He₄⁶⁺ as a chain with a short middle bond: a lower bound from the local energy of a Jastrow function, built term by term from a shortlist

Two electrons move around these fixed nuclei, with positions (x, y, z) in bohr:
  1: charge 2 at (0, 0, −1.8)
  2: charge 2 at (0, 0, −0.5)
  3: charge 2 at (0, 0, 0.5)
  4: charge 2 at (0, 0, 1.8)
E is the ground-state energy. In atomic units, without the constant repulsion between the nuclei, H = −∇²/2 + V, where ∇ acts on the coordinates of both electrons, u is the distance between them, and V is 1/u plus the sum over electrons and nuclei of −(charge)/(distance). Write Δ for ∇².
A variational calculation with many Gaussians gives −12.372, a little above E (computed). The task is to prove a lower bound without a basis set.

Terms that are alike share a coefficient, and are written as sums:
  Σ is over all the nuclei
  Σ_A is over nuclei 1 and 4
  Σ_B is over nuclei 2 and 3
  Σ_L is over the pairs (1, 2) and (4, 3), 1.3 apart
Inside a sum, a is an electron's distance from the first nucleus and b from the second. So |∇a| = 1 and Δa = 2/a, and c = ∇a·∇b is the cosine of the angle between the directions to the two nuclei. Also r² = x² + y² + z². A term for one electron stands for its sum over both.
Terms for both electrons depend on u and, inside a sum, on the electrons' distances a₁ and a₂ from the nucleus, on Hylleraas's coordinates s = a₁ + a₂ and t = a₁ − a₂, and on the scalar product h of their positions measured from it. In those terms p = a₁a₂, and c is instead h/p, the cosine of the angle between the electrons. Then
  |∇s|² = 2, |∇t|² = 2, |∇u|² = 2, |∇h|² = (s² + t²)/2, ∇s·∇t = 0, ∇s·∇u = s(1 − c)/u, ∇s·∇h = sc, ∇t·∇u = t(1 + c)/u, ∇t·∇h = −tc, ∇u·∇h = −u, Δs = 2s/p, Δt = −2t/p, Δu = 4/u, Δh = 0.
They may also use v = z/√(0.5 + r²) and w = z/(0.5 + r²), with a subscript for the electron.

The local energy of φ = exp(−S) is
  W = Hφ/φ = V + ΔS/2 − |∇S|²/2.
For any state ψ, integration by parts gives ⟨ψ|H − W|ψ⟩ = ∫|∇ψ − ψ∇φ/φ|²/2 ≥ 0, so E ≥ inf W (Barta's inequality). Here S must be finite inside the region. It may have cusps, but no kink across a surface, which would add a delta function to W. W is concave in the coefficients of S, so optimizing them is a convex problem with one constraint for each configuration, and only a few constraints are active. Adding a multiple of f to S changes W at the rate Δf/2 − ∇S·∇f. It can raise the best bound by at most its coefficient times the sum of these rates, weighted by the active constraints' Lagrange multipliers. Limits are for ε → 0⁺. Where W diverges, the constraint is that its leading coefficient is not negative, and the rates are those of that coefficient. The rates use the printed coefficients. Multipliers and optimized values are only computed. The multipliers add up to 1, apart from those where W diverges, and negligible ones are left out. “Proved” means that W ≥ the bound was verified for all configurations by interval arithmetic on boxes, with 1/r as a coordinate far away, and with each pole bounded through its coefficient. In six dimensions that is costly, so only the last S is proved. To keep it affordable, the optimization holds the coefficient of each pole at a nucleus above 0.024, and that of 1/u above 0.15. The proved bound is rounded down, and the gaps and the final percentage come from the printed energies.

Start with S = α Σ_A(a) + β Σ_B(a), a product of orbitals on all the nuclei. W's poles at the nuclei must not be negative, so α ≥ 2 and β ≥ 2. But far away all the ∇a are parallel, so |∇S|² tends to at least 128, and the best bound is only −64. S needs each cusp only near its own nucleus.

The first new term comes from a scan of logarithms and reciprocals of sums over the nuclei, with constants sized from the charges and the variational calculation. Every candidate in turn is added, with all the coefficients roughly optimized, and one is picked by how much of the gap to the computed E it closes, with a penalty for its length. The other candidates shown are sampled afterwards, favouring those that gain, but leaving out any that beat it or nearly tie.

Round 1. About 40 candidates are tried for a term γf, including these:
  f = ln(Σ(1/(3 + a)⁴)), for which, with m for the sum, ∇m = Σ((−4/(3 + a)⁵)∇a), Δm = Σ(20/(3 + a)⁶ − 8/(a(3 + a)⁵)) and Δf = Δm/m − |∇m|²/m².
  f = ln(0.5 Σ_A(exp(−2a)) + Σ_B(exp(−2a))).
  f = ln(Σ(1/(1 + a)⁴)), for which, with m for the sum, ∇m = Σ((−4/(1 + a)⁵)∇a), Δm = Σ(20/(1 + a)⁶ − 8/(a(1 + a)⁵)) and Δf = Δm/m − |∇m|²/m².
With all the coefficients optimized again:
  f | best γ | bound
  ln(Σ(1/(3 + a)⁴)) | −2.8 | −14.0
  ln(0.5 Σ_A(exp(−2a)) + Σ_B(exp(−2a))) | −1.1 | −13.0
  ln(Σ(1/(1 + a)⁴)) | −0.63 | −14.9
Keep ln(0.5 Σ_A(exp(−2a)) + Σ_B(exp(−2a))), so that S = α Σ_A(a) + β Σ_B(a) + γ ln(0.5 Σ_A(exp(−2a)) + Σ_B(exp(−2a))).
Refined further, the optimum has γ ≈ −1.09, β ≈ 0.188 and α ≈ 0.233, and before rounding gives inf W ≈ −13.02 (computed), which leaves a gap of 0.65 to the computed E.
At the optimum, the active constraints are:
  (1) electron 1 at (0.23, 0, −0.11), 0.45 from nucleus 2; electron 2 at (−0.48, 0, 1.01), 0.70 from nucleus 3; u ≈ 1.3: multiplier 0.55
  (2) electron 1 at (0, 0, 2.16), 0.36 from nucleus 4; electron 2 at (0, 0, −0.03), 0.47 from nucleus 2; u ≈ 2.2: multiplier 0.36
  (3) electron 1 at (−0.3, 0, 0.9), 0.50 from nucleus 3; electron 2 at (0.3, 0, −0.9), 0.50 from nucleus 2; u ≈ 1.9: multiplier 0.09

Later terms often gain nothing until others are there, so a larger search, which is not shown, first makes a shortlist. From about 250 simple terms, sized in the same way, it adds many to S, picking each to reduce the mean square of W's shortfall below a goal near the computed E. It then drops the least useful of them until eight are left, and repeats the adding and dropping twice more.
The later rounds go back to the S of round 1, and only decide in what order to add these terms, and when to stop. Each optimizes roughly with every unused one, then fully with the three that look best, and keeps the best of those. Their pairs are tried too, and the best pair is kept instead if it does clearly better and none of the three gains much alone. Only then are the pairs shown, without near-ties. A few other terms are drawn at random for comparison. They are never kept, and are left out if they nearly tie with the best of the three, or beat it.

Round 2. The shortlist has eight candidates for a term δf, and these look best:
  f = ln(0.7 Σ_A(exp(−4a)) + Σ_B(exp(−4a))).
  f = ln(0.3 + r²), Δf = 6/(0.3 + r²) − 4r²/(0.3 + r²)².
  f = u/(2 + u), Δf = 4/(u(2 + u)) − 8/(2 + u)² + 4u/(2 + u)³.
Others, for comparison:
  f = Σ_A(u³/(1 + s)³), Δf = Σ_A(24u/(1 + s)³ − 18su(1 − c)/(1 + s)⁴ − 6su³/(p(1 + s)⁴) + 24u³/(1 + s)⁵).
  f = Σ_B(a²/(0.5 + a)), Δf = Σ_B(6/(0.5 + a) − 6a/(0.5 + a)² + 2a²/(0.5 + a)³).
  f = Σ_B(1/((2 + a₁²)(2 + a₂²))).
  f = Σ_A(ln(0.5 + a)), Δf = Σ_A(2/(a(0.5 + a)) − 1/(0.5 + a)²).
With all the coefficients optimized again:
  f | rates at (1), (2), (3) | weighted sum | best δ | bound
  ln(0.7 Σ_A(exp(−4a)) + Σ_B(exp(−4a))) | 4.5, 0.93, 3.6 | 3.1 | 0.024 | −12.97
  ln(0.3 + r²) | 4.2, 7.6, −3.6 | 4.7 | 0.010 | −12.99
  u/(2 + u) | −0.26, −0.28, −0.43 | −0.28 | −0.83 | −12.89
  Σ_A(u³/(1 + s)³) | 0.033, −1.1, −0.38 | −0.41 | −0.36 | −12.95
  Σ_B(a²/(0.5 + a)) | 1.2, −1.3, −1.6 | 0.048 | no gain (meaning under about 1% of what is left to gain)
  Σ_B(1/((2 + a₁²)(2 + a₂²))) | −0.083, 0.11, 0.18 | 0.010 | no gain
  Σ_A(ln(0.5 + a)) | 0.42, −1.3, 1.5 | −0.10 | no gain
Keep u/(2 + u), so that S = α Σ_A(a) + β Σ_B(a) + γ ln(0.5 Σ_A(exp(−2a)) + Σ_B(exp(−2a))) + δu/(2 + u).
Refined further, the optimum has δ ≈ −0.834, γ ≈ −1.07, β ≈ 0.243 and α ≈ 0.233, and before rounding gives inf W ≈ −12.89 (computed), which leaves a gap of 0.52.
At the optimum, the active constraints are:
  (1) electron 1 at (0.28, 0, −0.2), 0.41 from nucleus 2; electron 2 at (0.47, 0, 1.04), 0.72 from nucleus 3; u ≈ 1.3: multiplier 0.64
  (2) electron 1 at (0.01, 0, 2.12), 0.32 from nucleus 4; electron 2 at (0.23, 0, −0.11), 0.45 from nucleus 2; u ≈ 2.2: multiplier 0.33
  (3) electron 1 at (0.15, 0, 0.24), 0.30 from nucleus 3; electron 2 at (0.15, 0, −0.24), 0.30 from nucleus 2; u ≈ 0.48: multiplier 0.03

Round 3. The shortlist has seven candidates for a term ηf, and these look best:
  f = Σ_B(t²/(1 + u)²), Δf = Σ_B(4/(1 + u)² − 4t²/(p(1 + u)²) − 8t²(2 + c)/(u(1 + u)³) + 12t²/(1 + u)⁴).
  f = ln(0.3 + r²).
  f = ln(0.7 Σ_A(exp(−4a)) + Σ_B(exp(−4a))).
Others, for comparison:
  f = Σ_L(a/(0.5 + b)), Δf = Σ_L(2/(a(0.5 + b)) − 2a/(b(0.5 + b)²) − 2c/(0.5 + b)² + 2a/(0.5 + b)³).
  f = Σ_A(h/(1 + s)), Δf = Σ_A(−2hs/(p(1 + s)²) − 2sc/(1 + s)² + 4h/(1 + s)³).
With all the coefficients optimized again:
  f | rates at (1), (2), (3) | weighted sum | best η | bound
  Σ_B(t²/(1 + u)²) | −0.78, −1.5, −1.2 | −1.0 | −0.14 | −12.79
  ln(0.3 + r²) | 2.6, 3.6, 14 | 3.3 | 0.023 | −12.83
  ln(0.7 Σ_A(exp(−4a)) + Σ_B(exp(−4a))) | 3.9, −0.17, −9.0 | 2.2 | 0.033 | −12.85
  Σ_L(a/(0.5 + b)) | 0.73, −2.1, −9.7 | −0.52 | −0.025 | −12.88
  Σ_A(h/(1 + s)) | −0.665, 1.28, −0.836 | −0.028 | no gain
Keep Σ_B(t²/(1 + u)²), so that S = α Σ_A(a) + β Σ_B(a) + γ ln(0.5 Σ_A(exp(−2a)) + Σ_B(exp(−2a))) + δu/(2 + u) + η Σ_B(t²/(1 + u)²).
Refined further, the optimum has η ≈ −0.142, δ ≈ −0.645, γ ≈ −1.09, β ≈ 0.168 and α ≈ 0.309, and before rounding gives inf W ≈ −12.79 (computed), which leaves a gap of 0.42.
At the optimum, the active constraints are:
  (1) electron 1 at (0.43, 0.01, −0.33), 0.46 from nucleus 2; electron 2 at (0.5, 0, 0.99), 0.70 from nucleus 3; u ≈ 1.3: multiplier 0.86
  (2) electron 1 at (0.37, 0.01, −0.21), 0.47 from nucleus 2; electron 2 at (−0.56, 0, 1), 0.75 from nucleus 3; u ≈ 1.5: multiplier 0.05
  (3) electron 1 at (0.3, 0.2, 0.3), 0.41 from nucleus 3; electron 2 at (0.3, 0, −0.3), 0.36 from nucleus 2; u ≈ 0.63: multiplier 0.05
  (4) electron 1 at (0.4, 0, −0.1), 0.57 from nucleus 2; electron 2 at (0, 0, 2.4), 0.60 from nucleus 4; u ≈ 2.5: multiplier 0.04
  (5) electron 1 at (ε, 0, 0.5), on nucleus 3; electron 2 at (1/ε, 0, 0.1/ε), far away: εW → β − 1.7γ − 2 (to three digits), multiplier 1.1

Round 4. The shortlist has six candidates for a term ζf, and these look best:
  f = (w₁ − w₂)²/(1 + u).
  f = v₁v₂.
  f = Σ_B(1/(0.3 + a²)), Δf = Σ_B(8a²/(0.3 + a²)³ − 6/(0.3 + a²)²).
Others, for comparison:
  f = Σ_A(√(1 + a²)), Δf = Σ_A(3/√(1 + a²) − a²/((1 + a²)√(1 + a²))).
  f = Σ_L(ab/(0.5 + a + b)), Δf = Σ_L(2a/(b(0.5 + a + b)) + 2b/(a(0.5 + a + b)) + 2c/(0.5 + a + b) − 2a(2 + c)/(0.5 + a + b)² − 2b(2 + c)/(0.5 + a + b)² + 4ab(1 + c)/(0.5 + a + b)³).
  f = Σ_B(u²/(1 + s)), Δf = Σ_B(12/(1 + s) − 4s(1 − c)/(1 + s)² − 2su²/(p(1 + s)²) + 4u²/(1 + s)³).
With all the coefficients optimized again:
  f | rates at (1), (2), (3), (4), (5) | weighted sum | best ζ | bound
  (w₁ − w₂)²/(1 + u) | −0.47, 0.32, −2.8, 0.55, 0 | −0.51 | −0.039 | −12.78
  v₁v₂ | 0.50, 0.28, 0.20, 0.11, 0 | 0.46 | 0.17 | −12.75
  Σ_B(1/(0.3 + a²)) | 7.5, 5.6, −2.2, 3.7, 0 | 6.8 | 0.0066 | −12.76
  Σ_A(√(1 + a²)) | 0.19, 0.29, 1.1, −2.7, 0 | 0.12 | 0.21 | −12.78
  Σ_L(ab/(0.5 + a + b)) | −0.76, −0.31, 1.4, −2.0, 0.72 | 0.11 | no gain
  Σ_B(u²/(1 + s)) | 2.3, −2.4, 5.6, −3.7, −1.0 | 0.89 | no gain
Some pairs, as ζf + κg:
  f | g | best ζ, κ | bound
  v₁v₂ | (w₁ − w₂)²/(1 + u) | 0.19, 0.020 | −12.75
  v₁v₂ | Σ_B(1/(0.3 + a²)) | 0.15, 0.019 | −12.72
  Σ_B(1/(0.3 + a²)) | (w₁ − w₂)²/(1 + u) | 0.0096, −0.026 | −12.75
Keep v₁v₂ and Σ_B(1/(0.3 + a²)), so that S = α Σ_A(a) + β Σ_B(a) + γ ln(0.5 Σ_A(exp(−2a)) + Σ_B(exp(−2a))) + δu/(2 + u) + η Σ_B(t²/(1 + u)²) + ζv₁v₂ + κ Σ_B(1/(0.3 + a²)).
Refined further, the optimum has κ ≈ 0.0199, ζ ≈ 0.151, η ≈ −0.188, δ ≈ −0.639, γ ≈ −1.08, β ≈ 0.251 and α ≈ 0.224, and before rounding gives inf W ≈ −12.72 (computed), which leaves a gap of 0.35.
At the optimum, the active constraints are:
  (1) electron 1 at (0.32, 0, −0.12), 0.50 from nucleus 2; electron 2 at (−0.31, 0, 1.08), 0.66 from nucleus 3; u ≈ 1.4: multiplier 0.45
  (2) electron 1 at (0, 0, 2.13), 0.33 from nucleus 4; electron 2 at (0.65, 0, −0.16), 0.73 from nucleus 2; u ≈ 2.4: multiplier 0.34
  (3) electron 1 at (−0.16, 0, 0.24), 0.31 from nucleus 3; electron 2 at (0.17, 0, −0.24), 0.31 from nucleus 2; u ≈ 0.58: multiplier 0.21

Round 5. The shortlist has four candidates for a term νf, and these look best:
  f = ln(0.3 + r²).
  f = Σ_A(t²/(3 + s)²), Δf = Σ_A(4/(3 + s)² − 4t²/(p(3 + s)²) − 4st²/(p(3 + s)³) + 12t²/(3 + s)⁴).
  f = ln(0.7 Σ_A(exp(−4a)) + Σ_B(exp(−4a))).
Others, for comparison:
  f = Σ_B(t²/(3 + s + u)²), Δf = Σ_B(4/(3 + s + u)² − 4t²/(p(3 + s + u)²) − 8t²(2 + c)/(u(3 + s + u)³) − 4st²/(p(3 + s + u)³) + 12st²(1 − c)/(u(3 + s + u)⁴) + 24t²/(3 + s + u)⁴).
  f = Σ_B(t²/(1 + s)²), Δf = Σ_B(4/(1 + s)² − 4t²/(p(1 + s)²) − 4st²/(p(1 + s)³) + 12t²/(1 + s)⁴).
With all the coefficients optimized again:
  f | rates at (1), (2), (3) | weighted sum | best ν | bound
  ln(0.3 + r²) | 2.5, −3.9, 14 | 2.7 | 0.035 | −12.658
  Σ_A(t²/(3 + s)²) | −0.048, 0.015, 0.17 | 0.019 | 0.33 | −12.717
  ln(0.7 Σ_A(exp(−4a)) + Σ_B(exp(−4a))) | 4.9, 4.9, −8.5 | 2.1 | 0.037 | −12.671
  Σ_B(t²/(3 + s + u)²) | 0.027, −0.0070, 0.099 | 0.031 | 1.2 | −12.696
  Σ_B(t²/(1 + s)²) | 0.33, 0.095, 0.76 | 0.34 | 0.26 | −12.662
Keep ln(0.3 + r²), so that S = α Σ_A(a) + β Σ_B(a) + γ ln(0.5 Σ_A(exp(−2a)) + Σ_B(exp(−2a))) + δu/(2 + u) + η Σ_B(t²/(1 + u)²) + ζv₁v₂ + κ Σ_B(1/(0.3 + a²)) + ν ln(0.3 + r²).
Refined further, the optimum has ν ≈ 0.0358, κ ≈ 0.0197, ζ ≈ 0.147, η ≈ −0.185, δ ≈ −0.646, γ ≈ −1.07, β ≈ 0.199 and α ≈ 0.263, and before rounding gives inf W ≈ −12.658 (computed), which leaves a gap of 0.29.
At the optimum, the active constraints are:
  (1) electron 1 at (0.64, 0, −0.24), 0.69 from nucleus 2; electron 2 at (0.4, 0, 1.08), 0.70 from nucleus 3; u ≈ 1.3: multiplier 0.56
  (2) electron 1 at (0.23, 0, −0.36), 0.27 from nucleus 2; electron 2 at (−0.21, 0.09, 0.35), 0.27 from nucleus 3; u ≈ 0.84: multiplier 0.27
  (3) electron 1 at (0.11, 0, 0.65), 0.19 from nucleus 3; electron 2 at (−0.1, 0, 2.3), 0.51 from nucleus 4; u ≈ 1.7: multiplier 0.08
  (4) electron 1 at (0, 0, 2.2), 0.40 from nucleus 4; electron 2 at (0.7, 0, −0.2), 0.76 from nucleus 2; u ≈ 2.5: multiplier 0.06
  (5) electron 1 at (0.5, 0, −0.2), 0.58 from nucleus 2; electron 2 at (−0.4, 0, 1.1), 0.72 from nucleus 3; u ≈ 1.6: multiplier 0.03
  (6) electron 1 at (ε, 0, 0.5), on nucleus 3; electron 2 at (0.3/ε, 0, 0.9/ε), far away: εW → β − 1.7γ − 2 (to three digits), multiplier 0.21

Round 6. The shortlist has three candidates for a term τf:
  f = ln(0.7 Σ_A(exp(−4a)) + Σ_B(exp(−4a))).
  f = Σ_A(t²/(3 + s)²).
  f = (w₁ − w₂)²/(1 + u).
Others, for comparison:
  f = Σ_B(h/(0.5 + s)), Δf = Σ_B(−2hs/(p(0.5 + s)²) − 2sc/(0.5 + s)² + 4h/(0.5 + s)³).
  f = Σ_A(t²/(1 + s)), Δf = Σ_A(4/(1 + s) − 4t²/(p(1 + s)) − 2st²/(p(1 + s)²) + 4t²/(1 + s)³).
  f = u/(1 + u), Δf = 4/(u(1 + u)) − 8/(1 + u)² + 4u/(1 + u)³.
With all the coefficients optimized again:
  f | rates at (1), (2), (3), (4), (5), (6) | weighted sum | best τ | bound
  ln(0.7 Σ_A(exp(−4a)) + Σ_B(exp(−4a))) | 8.5, −12, −7.0, 7.2, 6.9, −3.9 | 0.78 | 0.019 | −12.650
  Σ_A(t²/(3 + s)²) | −0.055, 0.15, 0.33, 0.079, −0.043, 0 | 0.040 | 0.20 | −12.653
  (w₁ − w₂)²/(1 + u) | 0.22, −4.2, −0.57, 0.45, 0.45, 0 | −1.0 | −0.055 | −12.621
  Σ_B(h/(0.5 + s)) | −1.3, 0.014, −3.4, 0.24, 1.5, 0 | −0.94 | −0.0062 | −12.654
  Σ_A(t²/(1 + s)) | −0.48, 1.4, 2.6, 0.24, −0.36, 0 | 0.32 | 0.019 | −12.654
  u/(1 + u) | −0.092, 0.13, −0.073, −0.26, −0.32, 0 | −0.047 | −0.13 | −12.653
Keep (w₁ − w₂)²/(1 + u), so that S = α Σ_A(a) + β Σ_B(a) + γ ln(0.5 Σ_A(exp(−2a)) + Σ_B(exp(−2a))) + δu/(2 + u) + η Σ_B(t²/(1 + u)²) + ζv₁v₂ + κ Σ_B(1/(0.3 + a²)) + ν ln(0.3 + r²) + τ(w₁ − w₂)²/(1 + u).
Refined further, the optimum has τ ≈ −0.0532, ν ≈ 0.0456, κ ≈ 0.0263, ζ ≈ 0.099, η ≈ −0.158, δ ≈ −0.697, γ ≈ −1.09, β ≈ 0.168 and α ≈ 0.276, and before rounding gives inf W ≈ −12.621 (computed), which leaves a gap of 0.25.
At the optimum, the active constraints with the largest multipliers, apart from those where W diverges, are:
  (1) electron 1 at (0.7, 0, −1), 0.86 from nucleus 2; electron 2 at (0.7, 0, 1), 0.86 from nucleus 3; u ≈ 2.0: multiplier 0.35
  (2) electron 1 at (0.42, 0, −0.12), 0.57 from nucleus 2; electron 2 at (−0.55, 0, 1.09), 0.81 from nucleus 3; u ≈ 1.6: multiplier 0.31
  (3) electron 1 at (−0.17, 0, 0.36), 0.22 from nucleus 3; electron 2 at (0.23, 0, −0.13), 0.44 from nucleus 2; u ≈ 0.63: multiplier 0.12
  (4) electron 1 at (−0.23, 0, 0.5), 0.23 from nucleus 3; electron 2 at (0.71, 0, −1.06), 0.90 from nucleus 2; u ≈ 1.8: multiplier 0.11

Round 7. The shortlist has two candidates for a term ξf:
  f = ln(0.7 Σ_A(exp(−4a)) + Σ_B(exp(−4a))).
  f = Σ_A(t²/(3 + s)²).
Others, for comparison:
  f = Σ_A(ln(0.3 + a²)), Δf = Σ_A(6/(0.3 + a²) − 4a²/(0.3 + a²)²).
  f = ln(1 + r²), Δf = 6/(1 + r²) − 4r²/(1 + r²)².
  f = Σ(h/(0.5 + s)³), Δf = Σ(−6hs/(p(0.5 + s)⁴) − 6sc/(0.5 + s)⁴ + 24h/(0.5 + s)⁵).
  f = Σ_L(ab/(0.2 + a + b)), Δf = Σ_L(2a/(b(0.2 + a + b)) + 2b/(a(0.2 + a + b)) + 2c/(0.2 + a + b) − 2a(2 + c)/(0.2 + a + b)² − 2b(2 + c)/(0.2 + a + b)² + 4ab(1 + c)/(0.2 + a + b)³).
With all the coefficients optimized again:
  f | best ξ | bound
  ln(0.7 Σ_A(exp(−4a)) + Σ_B(exp(−4a))) | 0.041 | −12.592
  Σ_A(t²/(3 + s)²) | 0.23 | −12.618
  Σ_A(ln(0.3 + a²)) | no gain
  ln(1 + r²) | −0.016 | −12.618
  Σ(h/(0.5 + s)³) | −0.060 | −12.615
  Σ_L(ab/(0.2 + a + b)) | 0.030 | −12.618
Keep ln(0.7 Σ_A(exp(−4a)) + Σ_B(exp(−4a))), so that S = α Σ_A(a) + β Σ_B(a) + γ ln(0.5 Σ_A(exp(−2a)) + Σ_B(exp(−2a))) + δu/(2 + u) + η Σ_B(t²/(1 + u)²) + ζv₁v₂ + κ Σ_B(1/(0.3 + a²)) + ν ln(0.3 + r²) + τ(w₁ − w₂)²/(1 + u) + ξ ln(0.7 Σ_A(exp(−4a)) + Σ_B(exp(−4a))).
Refined further, the optimum has ξ ≈ 0.0393, τ ≈ −0.0848, ν ≈ 0.0297, κ ≈ 0.0221, ζ ≈ 0.0999, η ≈ −0.149, δ ≈ −0.684, γ ≈ −1.18, β ≈ 0.181 and α ≈ 0.248, and before rounding gives inf W ≈ −12.592 (computed), which leaves a gap of 0.22.
The search went on, but no later round gained much, so the rest of the shortlist is left unused.

With the coefficients rounded one at a time, optimizing the rest again, and with room left for the interval arithmetic,
  S = 0.252 Σ_A(a) + 0.17 Σ_B(a) − 1.184 ln(0.5 Σ_A(exp(−2a)) + Σ_B(exp(−2a))) − 0.72u/(2 + u) − 0.12 Σ_B(t²/(1 + u)²) + 0.08v₁v₂ + 0.02 Σ_B(1/(0.3 + a²)) + 0.03 ln(0.3 + r²) − 0.09(w₁ − w₂)²/(1 + u) + 0.04 ln(0.7 Σ_A(exp(−4a)) + Σ_B(exp(−4a)))
is proved to give E ≥ −12.62. Without the electrons' repulsion the energy would be −13.516 (computed), so the bound recovers about 78% of what the repulsion adds.